A rank-one comparison for the transverse-field Ising model on a triangle with a tail

Each site has a spin ½ with Pauli matrices X, Y, Z, and a string is a product of these. Enclose the lowest eigenvalue E₀ of
  (a) H = Z₁Z₂ + Z₁Z₃ + Z₂Z₃ + Z₃Z₄ − 5X₁ − 5X₂ − 5X₃ − 5X₄
  (b) H = −Z₁Z₂ − Z₁Z₃ − Z₂Z₃ − Z₃Z₄ − 5X₁ − 5X₂ − 5X₃ − 6X₄
  (c) H = Z₁Z₂ + 2Z₁Z₃ + 2Z₂Z₃ + Z₃Z₄ − 4X₁ − 4X₂ − 4X₃ − 4X₄
  (d) H = −2Z₁Z₂ − Z₁Z₃ − Z₂Z₃ − 2Z₃Z₄ − 2X₁ − 2X₂ − 3X₃ − 2X₄

Bounds, including intermediate ones, are rounded outwards (lower ones down, upper ones up). Percentages come from the rounded numbers as printed.

(a) Write H = T + V, with T the field. Flipping all spins changes neither. In the Z basis and in binary order from all up, with the first spin kept up, V = 4, 2, −2, 0, 0, −2, −2, 0. Adding the two minima gives E₀ ≥ −20 − 2 = −22.

By Perron–Frobenius the ground state is even under that flip, and an even excitation of T's ground state φ reverses at least two X's. In the even sector, T's lowest level is −20 and its next is Δ = 2(5 + 5) = 20 higher, so there T ≥ −20|φ⟩⟨φ|. With D = V + 20.19, this gives H + 20.19 ≥ D − Δ|φ⟩⟨φ|. As D is positive, the right side is nonnegative just when ⟨φ|D⁻¹|φ⟩ ≤ 1/Δ, and φ weights all configurations equally. Counting equal values of V together, 8⟨φ|D⁻¹|φ⟩ is
  3/18.19 + 3/20.19 + 1/22.19 + 1/24.19 ≤ 0.4000 ≤ 8/20,
which proves E₀ ≥ −20.19.

For an upper bound, take these blocks side by side (unnormalized, with Z = 1 on ↑):
  4|↑↑↑⟩ + 5|↑↑↓⟩ + 5|↑↓↑⟩ + 5|↑↓↓⟩ + 5|↓↑↑⟩ + 5|↓↑↓⟩ + 5|↓↓↑⟩ + 4|↓↓↓⟩ on sites 1, 2 and 3, with ⟨X₁⟩ = ⟨X₂⟩ = ⟨X₃⟩ = 90/91, ⟨Z₃⟩ = 0, ⟨Z₁Z₂⟩ = ⟨Z₁Z₃⟩ = ⟨Z₂Z₃⟩ = −9/91
  |↑⟩ + |↓⟩ on site 4, with ⟨X₄⟩ = 1, ⟨Z₄⟩ = 0
A term's mean is the product of its parts' means in the blocks. This gives ⟨H⟩ = −9/91 − 9/91 − 9/91 − 5·(90/91) − 5·(90/91) − 5·(90/91) − 5 = −1832/91 ≤ −20.1318.

Hence −20.19 ≤ E₀ ≤ −20.1318, a gap of 44% of the trial energy's depth below the lowest level of the field alone (at −20). Numerically (uncertified) E₀ ≈ −20.1858, so the upper bound has 93% of the slack.

(b) Now V = −4, −2, 2, 0, 0, 2, 2, 0. Adding the two minima gives E₀ ≥ −21 − 4 = −25.

In the even sector, T's lowest level is −21 and its next is Δ = 2(5 + 5) = 20 higher, so there T ≥ −1 − 20|φ⟩⟨φ|. With D = V + 20.22, this gives H + 21.22 ≥ D − Δ|φ⟩⟨φ|. Then 8⟨φ|D⁻¹|φ⟩ is
  1/16.22 + 1/18.22 + 3/20.22 + 3/22.22 ≤ 0.4000 ≤ 8/20,
which proves E₀ ≥ −21.22.

For an upper bound, take these blocks side by side:
  5|↑↑↑⟩ + 4|↑↑↓⟩ + 4|↑↓↑⟩ + 4|↑↓↓⟩ + 4|↓↑↑⟩ + 4|↓↑↓⟩ + 4|↓↓↑⟩ + 5|↓↓↓⟩ on sites 1, 2 and 3, with ⟨X₁⟩ = ⟨X₂⟩ = ⟨X₃⟩ = 72/73, ⟨Z₃⟩ = 0, ⟨Z₁Z₂⟩ = ⟨Z₁Z₃⟩ = ⟨Z₂Z₃⟩ = 9/73
  |↑⟩ + |↓⟩ on site 4, with ⟨X₄⟩ = 1, ⟨Z₄⟩ = 0
This gives ⟨H⟩ = −9/73 − 9/73 − 9/73 − 5·(72/73) − 5·(72/73) − 5·(72/73) − 6 = −1545/73 ≤ −21.1643.

Hence −21.22 ≤ E₀ ≤ −21.1643, a gap of 34% of the trial energy's depth below the lowest level of the field alone (at −21). Numerically E₀ ≈ −21.2110, so the upper bound has 84% of the slack.

(c) Now V = 6, 4, −4, −2, 0, −2, −2, 0. Adding the two minima gives E₀ ≥ −16 − 4 = −20.

In the even sector, T's lowest level is −16 and its next is Δ = 2(4 + 4) = 16 higher, so there T ≥ −16|φ⟩⟨φ|. With D = V + 16.55, this gives H + 16.55 ≥ D − Δ|φ⟩⟨φ|. Then 8⟨φ|D⁻¹|φ⟩ is
  1/12.55 + 3/14.55 + 2/16.55 + 1/20.55 + 1/22.55 ≤ 0.4998 ≤ 8/16,
which proves E₀ ≥ −16.55.

For an upper bound, take these blocks side by side:
  3|↑↑↑⟩ + 5|↑↑↓⟩ + 4|↑↓↑⟩ + 4|↑↓↓⟩ + 4|↓↑↑⟩ + 4|↓↑↓⟩ + 5|↓↓↑⟩ + 3|↓↓↓⟩ on sites 1, 2 and 3, with ⟨X₁⟩ = ⟨X₂⟩ = 32/33, ⟨X₃⟩ = 31/33, ⟨Z₃⟩ = 0, ⟨Z₁Z₂⟩ = 1/33, ⟨Z₁Z₃⟩ = ⟨Z₂Z₃⟩ = −8/33
  |↑⟩ + |↓⟩ on site 4, with ⟨X₄⟩ = 1, ⟨Z₄⟩ = 0
This gives ⟨H⟩ = 1/33 + 2·(−8/33) + 2·(−8/33) − 4·(32/33) − 4·(32/33) − 4·(31/33) − 4 = −181/11 ≤ −16.4545.

Hence −16.55 ≤ E₀ ≤ −16.4545, a gap of 21% of the trial energy's depth below the lowest level of the field alone (at −16). Numerically E₀ ≈ −16.5413, so the upper bound has 91% of the slack.

(d) Now V = −6, −2, 2, −2, 0, 4, 4, 0. Adding the two minima gives E₀ ≥ −9 − 6 = −15.

In the even sector, T's lowest level is −9 and its next is Δ = 2(2 + 2) = 8 higher, so there T ≥ −1 − 8|φ⟩⟨φ|. With D = V + 9.49, this gives H + 10.49 ≥ D − Δ|φ⟩⟨φ|. Then 8⟨φ|D⁻¹|φ⟩ is
  1/3.49 + 2/7.49 + 2/9.49 + 1/11.49 + 2/13.49 ≤ 0.9996 ≤ 8/8,
which proves E₀ ≥ −10.49.

For an upper bound, start from the state with X₁ = X₂ = X₃ = X₄ = 1. With c = cos θ and s = sin θ, U = exp(iθG/2) has U†PU = cP + i·sPG if P anticommutes with G. Apply U in turn for
  G = Z₁Y₂, c₁ = 15/17, s₁ = 8/17
  G = Z₃Y₄, c₂ = 12/13, s₂ = 5/13
  G = Z₂Y₃, c₃ = 24/25, s₃ = 7/25
  G = Y₁Z₃, c₄ = 40/41, s₄ = 9/41
Only products of the fixed strings have nonzero means in the starting state, so ⟨Z₁Z₂⟩ = s₁c₄ + c₁c₂s₃s₄ = 23068/45305, ⟨Z₁Z₃⟩ = s₁c₂s₃c₄ + c₁s₄ = 14151/45305, ⟨Z₂Z₃⟩ = c₂s₃ = 84/325, ⟨Z₃Z₄⟩ = s₂c₃ = 24/65, ⟨X₁⟩ = c₁c₄ − s₁c₂s₃s₄ = 188952/226525, ⟨X₂⟩ = c₁c₃ = 72/85, ⟨X₃⟩ = c₂c₃c₄ = 2304/2665, ⟨X₄⟩ = c₂ = 12/13. This gives ⟨H⟩ = −2·(23068/45305) − 14151/45305 − 84/325 − 2·(24/65) − 2·(188952/226525) − 2·(72/85) − 3·(2304/2665) − 2·(12/13) ≤ −10.1297.

Hence −10.49 ≤ E₀ ≤ −10.1297, a gap of 32% of the trial energy's depth below the lowest level of the field alone (at −9). Numerically E₀ ≈ −10.2351, so the lower bound has 71% of the slack.